Quantum free energy of two quartic oscillators with a biquadratic coupling at T = 1/2

With ħ and Boltzmann's constant 1, H = (p_x² + p_y²)/2 + V on the whole plane, and V = (1/2)x² + (1/2)y² + x⁴ + y⁴ + (1/2)x²y². Bound F = −T ln Z, where Z = tr e^(−H/T).

Bounds are rounded outwards (lower ones down, upper ones up), and the gaps between them come from the printed numbers, unless stated otherwise.

Take a Gaussian state centred at 0 with covariances [1/4, 0; 0, 1/4] in position and [11/10, 0; 0, 11/10] in momentum. By Wick, ⟨x⁴⟩ = 3/16, ⟨x²y²⟩ = 1/16, ⟨y⁴⟩ = 3/16, ⟨x²⟩ = 1/4 and ⟨y²⟩ = 1/4, so ⟨H⟩ = 11/10 + 3/16 + 1/32 + 3/16 + 1/8 + 1/8 = 281/160. The covariances' product has eigenvalues (n + ½)² = 11/40, 11/40, and those Bose occupations give the entropy S = Σ[(n + 1)ln(n + 1) − n ln n] ≈ 0.2306. Any state has ⟨H⟩ − TS ≥ F (Gibbs–Bogoliubov), so F ≤ 1.6410.

Oscillator states |n,m⟩ of frequencies 2 and 2 have ⟨H⟩ = (3/8)n² + (1/8)nm + (3/8)m² + (27/16)n + (27/16)m + 53/32, whose lowest values are 1.656, 3.719, 3.719, 5.906, 6.531, 6.531. By Peierls's inequality their Boltzmann factors sum to at most Z, so all those with n, m ≤ 17 together give F ≤ 1.6402.

From below, V = (7/6)x² + (7/6)y² − 2/9 + P with P = (x² − 1/3)² + (y² − 1/3)² + (1/2)(xy)² ≥ 0. Dropping P lowers every level, and leaves a harmonic well with floor −2/9 and ω² = 7/3, 7/3. The floor plus Σ T ln(2 sinh(ω/2T)), about −0.2222 + 0.7396 + 0.7396, gives F ≥ 1.2570.

Golden–Thompson, tr e^(A+B) ≤ tr e^A e^B, puts F above its classical value: Z ≤ (T/2π) ∫e^(−V/T). The first factor is 0.07958, and interval arithmetic puts the integral at most 1.48253, so F ≥ 1.0686.

Jensen's inequality for paths about their centroid (Feynman–Hibbs) smears V with variance 1/(12T) = 1/6 into x⁴ + (1/2)x²y² + y⁴ + (19/12)x² + (19/12)y² + 25/72. The same formula then bounds Z from below, with an integral of at least 0.40344, so F ≤ 1.7194.

Another split, picked for its gap in a larger basis, is V = (7/2)x² + (7/2)y² − 9/2 + P with P = (x² − 3/2)² + (y² − 3/2)² + (1/2)(xy)². Now keep P, and let Π project on the harmonic well's states of few quanta. The levels of ΠHΠ bound F from above. Replacing P by the smaller PΠ(ΠPΠ)⁻¹ΠP (Bazley–Fox) bounds it from below, and changes only finitely many harmonic levels, so the rest sum exactly. Gaps are relative to the estimated mean energy above V's minimum, Δ ≈ 1.71.
quanta | states | F ≥ | F ≤ | gap/Δ | time
1 | 3 | 1.474 | 1.726 | 15% | <0.01 s
2 | 6 | 1.614 | 1.629 | 0.88% | <0.01 s
4 | 15 | 1.6200 | 1.6218 | 0.11% | <0.01 s
6 | 28 | 1.62053 | 1.62067 | 0.0082% | <0.01 s
8 | 45 | 1.620569 | 1.620584 | 0.00088% | 0.01 s
12 | 91 | 1.6205731 | 1.6205734 | 1.8×10⁻⁵% | 0.03 s
With 15 states the first levels lie in [1.6393, 1.6400], [3.61, 3.65], [3.61, 3.65], [5.67, 5.72], [6.02, 6.09], [6.12, 6.20]. With the first split, 45 states would leave an unrounded gap of 0.033% of Δ.

These are the bounds on F over a range of temperatures, with each simple method's parameters chosen anew.
T | harmonic: F ≥ | classical: F ≥ | 91 states | Gaussian: F ≤ | Peierls: F ≤ | Hibbs: F ≤
1 | 0.847 | 0.991 | [1.361, 1.362] | 1.400 | 1.395 | 1.384
1/2 | 1.257 | 1.068 | [1.620, 1.621] | 1.641 | 1.641 | 1.720
1/4 | 1.304 | 0.828 | [1.639, 1.640] | 1.657 | 1.657 | 2.180
1/8 | 1.305 | 0.566 | [1.639, 1.640] | 1.657 | 1.657 | 4.361